A ladder of bounds on the lowest ¹A₁g, ³T₁u and ¹T₁u levels of LiH₆⁷⁺ (centred octahedron, R = 1.5 bohr)

Two electrons move in the continuum around fixed nuclei: H(1) and H(2) are the poles of a regular octahedron and H(3), H(4), H(5) and H(6) go round its equator, all at a distance R from Li at its centre, where R = 1.5. In atomic units Ĥ = h₁ + h₂ + 1/r₁₂, with h = −∇²/2 − 3/r_Li − 1/r_H(1) − 1/r_H(2) − 1/r_H(3) − 1/r_H(4) − 1/r_H(5) − 1/r_H(6). Energies omit the nuclear repulsion, 6·3/1.5 + 12·1/2.1213 + 3·1/3 ≈ 18.657. The point group is Oh, with Li at (0, 0, 0) and H(1) at (0, 1.50, 0) and the others placed by symmetry. In each of the sectors ¹A₁g (totally symmetric), ³T₁u (transforming like z) and ¹T₁u, the levels are E₀ ≤ E₁ ≤ …, with each multiplet counted once. Enclose E₀.

Bounds are rounded outwards (lower ones and ρ down, upper ones up). Percentage gaps come from the printed numbers.

The simplest bound unites the centres. With the hydrogen-like g_A = −∇²/2 − 9/r_A, h = (1/3)g_Li + (1/9)g_H(1) + (1/9)g_H(2) + (1/9)g_H(3) + (1/9)g_H(4) + (1/9)g_H(5) + (1/9)g_H(6), so dropping the repulsion and filling each g's shells gives at least −81 for singlets (1s²) and −50.625 for triplets (1s 2s). The states of h below −1.94 are counted by the eigenvalues above 1 of its Birman–Schwinger kernel. Expanding that in 1995 Sturmians, with a bound on the rest, shows that eigenvalue number 27 is at most 0.972, so there are only 26: 3×a₁g + 3×t₁u + 2×eg + 2×t₂g + t₂u + a₂u. Gaussian orbitals |i⟩ approximate those, and t₁u + 2×a₁g + eg + t₂g more, marked °, allow for correlation. Bounds on their residuals prove h ≥ Σ eᵢ|i⟩⟨i| − 1.94(1 − P), where P projects on all 36. These are the main ones used below, with their radius about the centre of charge, their mean inverse distance from each kind of centre (which shows where they sit) and their e:

orbital | √⟨r²⟩ | ⟨1/r_Li⟩ | ⟨1/r_H(1)⟩ | e
1a₁g | 0.575 | 3.00 | 0.67 | −8.501
1t₁u | 1.33 | 0.94 | 0.66 | −4.880
2a₁g | 1.54 | 1.11 | 0.64 | −4.649
2t₁u | 2.2 | 0.70 | 0.50 | −2.886
3a₁g | 2.7 | 0.65 | 0.42 | −2.630
3t₁u | 2.3 | 0.50 | 0.51 | −2.527
4t₁u° | 1.9 | 1.17 | 0.63 | −1.662
4a₁g° | 1.5 | 1.29 | 0.82 | −1.428

¹A₁g has 5·6/2 (a₁g⊗a₁g) + 4·5/2 (t₁u⊗t₁u) + 3·4/2 (eg⊗eg) + 3·4/2 (t₂g⊗t₂g) + 1·2/2 (t₂u⊗t₂u) + 1·2/2 (a₂u⊗a₂u) = 39 configurations. ³T₁u has 5·4 (a₁g⊗t₁u) + 4·3 (t₁u⊗eg) + 4·3 (t₁u⊗t₂g) + 3·1 (eg⊗t₂u) + 3·1 (t₂g⊗t₂u) + 3·1 (t₂g⊗a₂u) = 53 configurations. ¹T₁u has 5·4 (a₁g⊗t₁u) + 4·3 (t₁u⊗eg) + 4·3 (t₁u⊗t₂g) + 3·1 (eg⊗t₂u) + 3·1 (t₂g⊗t₂u) + 3·1 (t₂g⊗a₂u) = 53 configurations. Without repulsion a configuration has its bare energy, the sum of its e. A state with an electron outside P is only known to lie above −8.501 − 1.94 = −10.441, a ceiling on every bound from these orbitals. Bazley's projection restores part of the repulsion: by Cauchy–Schwarz, 1/r₁₂ is at least the operator that is (Q r₁₂ Q)⁻¹ on a set Q of configurations and 0 elsewhere, so that replacement lowers every level.

Alone in Q, a configuration is lifted by 1/⟨r₁₂⟩, which is less than its true ⟨1/r₁₂⟩, while the others stay at their bare energies. The lowest few are:

sector | configuration | bare | ⟨r₁₂⟩ | bare + 1/⟨r₁₂⟩ | ⟨1/r₁₂⟩
¹A₁g | (1a₁g)² | −8.501 − 8.501 = −17.002 | 0.7270 | −15.63 | 1.88
¹A₁g | 1a₁g 2a₁g | −8.501 − 4.649 = −13.150 | 1.507 | −12.49 | 0.986
¹A₁g | 1a₁g 3a₁g | −8.501 − 2.630 = −11.131 | 2.560 | −10.74 | 0.582
¹A₁g | 1a₁g 4a₁g° | −8.501 − 1.428 = −9.929 | 1.497 | −9.26 | 0.986
³T₁u | 1a₁g 1t₁u | −8.501 − 4.880 = −13.381 | 1.420 | −12.68 | 0.821
³T₁u | 1a₁g 2t₁u | −8.501 − 2.886 = −11.387 | 2.130 | −10.92 | 0.607
³T₁u | 1a₁g 3t₁u | −8.501 − 2.527 = −11.028 | 2.244 | −10.58 | 0.501
³T₁u | 1a₁g 4t₁u° | −8.501 − 1.662 = −10.163 | 1.712 | −9.58 | 0.866
¹T₁u | 1a₁g 1t₁u | −8.501 − 4.880 = −13.381 | 1.286 | −12.60 | 0.991
¹T₁u | 1a₁g 2t₁u | −8.501 − 2.886 = −11.387 | 2.089 | −10.91 | 0.712
¹T₁u | 1a₁g 3t₁u | −8.501 − 2.527 = −11.028 | 2.243 | −10.58 | 0.504
¹T₁u | 1a₁g 4t₁u° | −8.501 − 1.662 = −10.163 | 1.663 | −9.56 | 1.11

With Q made of all configurations of the lowest orbitals (63 s in all), each sector's first two levels are bounded as follows:

orbitals | size of Q in ¹A₁g | E₀ ≥ | E₁ ≥ | size of Q in ³T₁u | E₀ ≥ | E₁ ≥ | size of Q in ¹T₁u | E₀ ≥ | E₁ ≥
1 | 1 | −15.627 | −13.150 | 0 | −13.381 | −11.387 | 0 | −13.381 | −11.387
4 | 2 | −15.613 | −13.150 | 1 | −12.677 | −11.387 | 1 | −12.604 | −11.387
5 | 4 | −15.546 | −12.406 | 2 | −12.667 | −11.387 | 2 | −12.604 | −11.387
7 | 5 | −15.546 | −12.406 | 3 | −12.665 | −11.387 | 3 | −12.597 | −11.387
13 | 8 | −15.534 | −12.404 | 8 | −12.634 | −11.028 | 8 | −12.551 | −11.028
20 | 15 | −15.518 | −12.365 | 17 | −12.632 | −10.885 | 17 | −12.550 | −10.855
26 | 20 | −15.517 | −12.365 | 27 | −12.631 | −10.883 | 27 | −12.547 | −10.851
30 | 28 | −15.470 | −12.342 | 38 | −12.616 | −10.846 | 38 | −12.523 | −10.800
36 | 39 | −15.418 | −12.284 | 53 | −12.611 | −10.841 | 53 | −12.515 | −10.793

For a normalized ψ of K symmetrized correlated Gaussians, λ = ⟨Ĥ⟩ is an upper bound and r = (Ĥ − λ)ψ is the residual. If λ < ρ ≤ E₁, then (Ĥ − E₀)(Ĥ − ρ) ≥ 0, which gives Temple's E₀ ≥ λ − ‖r‖²/(ρ − λ). Even with half its kinetic energy, h is certified to stay above −15.1. So with T the electrons' kinetic energy and any s > 0, Ĥ + c ≥ (T + s)/2 for c = 30.2 + s/2. Dividing the product by Ĥ + c discounts the residual's short wavelengths, and gives the weighted bound E₀ ≥ λ − μ(ρ + c)/(ρ − λ) for a certified μ ≥ 2⟨r|(T + s)⁻¹|r⟩. Both norms are rounded up far enough to cover the rounding of λ.

¹A₁g has ρ = −12.284, s = 10 and c = 35.2:

K | λ | ‖r‖² | μ | Temple's bound | weighted bound | seconds
1 | −14.500 | 40.8 | 1.18 | −33.0 | −26.703 | 0.4
2 | −15.081 | 36.1 | 0.360 | −28.0 | −18.031 | 0.8
4 | −15.222 | 23.0 | 0.101 | −23.06 | −16.010 | 1.7
8 | −15.263 | 11.8 | 0.0193 | −19.23 | −15.412 | 5.4
16 | −15.2716 | 4.96 | 0.00250 | −16.94 | −15.2908 | 20
32 | −15.27266 | 1.81 | 0.000186 | −15.879 | −15.27409 | 65

In the last row ρ − λ = 2.98866, so the weighted bound subtracts 0.000186·22.916/2.98866 ≤ 0.00143.

³T₁u has ρ = −10.841, s = 10 and c = 35.2:

K | λ | ‖r‖² | μ | Temple's bound | weighted bound | seconds
1 | −11.897 | 22.6 | 0.872 | −33.3 | −32.012 | 0.2
2 | −12.415 | 22.7 | 0.282 | −26.9 | −16.780 | 0.4
4 | −12.532 | 16.0 | 0.0851 | −22.00 | −13.758 | 0.9
8 | −12.577 | 6.88 | 0.0213 | −16.55 | −12.876 | 2.3
16 | −12.5893 | 4.62 | 0.00477 | −15.24 | −12.6558 | 5.8
32 | −12.59130 | 1.75 | 0.000648 | −13.592 | −12.60032 | 20
64 | −12.59157 | 0.924 | 7.33×10⁻⁵ | −13.120 | −12.59259 | 84

In the last row ρ − λ = 1.75057, so the weighted bound subtracts 7.33×10⁻⁵·24.359/1.75057 ≤ 0.00102.

¹T₁u has ρ = −10.793, s = 10 and c = 35.2:

K | λ | ‖r‖² | μ | Temple's bound | weighted bound | seconds
1 | −11.761 | 24.5 | 0.918 | −37.1 | −34.908 | 0.1
2 | −12.292 | 23.9 | 0.293 | −28.3 | −17.063 | 0.3
4 | −12.417 | 16.8 | 0.0885 | −22.8 | −13.748 | 0.6
8 | −12.455 | 11.0 | 0.0300 | −19.08 | −12.896 | 2.0
16 | −12.4697 | 5.31 | 0.00669 | −15.64 | −12.5671 | 5.8
32 | −12.4724 | 2.42 | 0.000886 | −13.92 | −12.4853 | 21
64 | −12.47282 | 0.748 | 8.25×10⁻⁵ | −12.919 | −12.47402 | 80

In the last row ρ − λ = 1.67982, so the weighted bound subtracts 8.25×10⁻⁵·24.407/1.67982 ≤ 0.00120.

Here are the lower bounds together. In brackets is each one's gap to the best upper bound, relative to the ionization energy (the ion's ground energy, from a separate trial function, less this level's upper bound: −8.500 + 15.272 = 6.772 for ¹A₁g, −8.500 + 12.591 = 4.091 for ³T₁u, −8.500 + 12.472 = 3.972 for ¹T₁u).

method | ¹A₁g | ³T₁u | ¹T₁u
united centres | −81 (971%) | −50.625 (930%) | −81 (1725%)
bare | −17.002 (26%) | −13.381 (19%) | −13.381 (23%)
Bazley, one configuration | −15.627 (5.2%) | −12.677 (2.1%) | −12.604 (3.3%)
Bazley, 36 orbitals | −15.418 (2.1%) | −12.611 (0.47%) | −12.515 (1.1%)
Temple | −15.879 (9.0%) | −13.120 (13%) | −12.919 (11%)
weighted | −15.27409 (0.021%) | −12.59259 (0.025%) | −12.47402 (0.030%)
E₀ ∈ | [−15.27409, −15.27266] | [−12.59259, −12.59157] | [−12.47402, −12.47282]

³T₁u − ¹A₁g is in [2.68007, 2.68252], and the first row whose bound on ³T₁u proves that order is "bare". ¹T₁u − ¹A₁g is in [2.79864, 2.80127], and the first row whose bound on ¹T₁u proves that order is "bare". Adding at least 18.656 for the centres puts ¹A₁g above 3.381, at least 10.603 above separated ground-state Li⁺ + H⁺ + H⁺ + H⁺ + H⁺ + H⁺ + H⁺ (at most −(3 − 5/16)² ≤ −7.222, by a screened 1s² trial function). Adding at least 18.656 for the centres puts ³T₁u above 6.063, at least 11.063 above separated ground-state Li²⁺ + H + H⁺ + H⁺ + H⁺ + H⁺ + H⁺ (−9/2 − 1/2 = −5). The lowest triplet is ³T₁u, as the same methods give ³A₁g ≥ −12.455, ³Eg ≥ −11.683, ³T₂g ≥ −11.173 and at least −10.441 in every other sector. The last trial functions have these means, which are not bounds (Σ runs over the electrons, and equivalent centres are averaged):

state | kinetic energy | r₁₂ | 1/r₁₂ | Σ1/r_Li | Σ1/r_H(1)
¹A₁g | 7.350 | 0.851 | 1.580 | 5.399 | 1.334
³T₁u | 5.973 | 1.53 | 0.755 | 3.806 | 1.317
¹T₁u | 6.052 | 1.47 | 0.832 | 3.828 | 1.312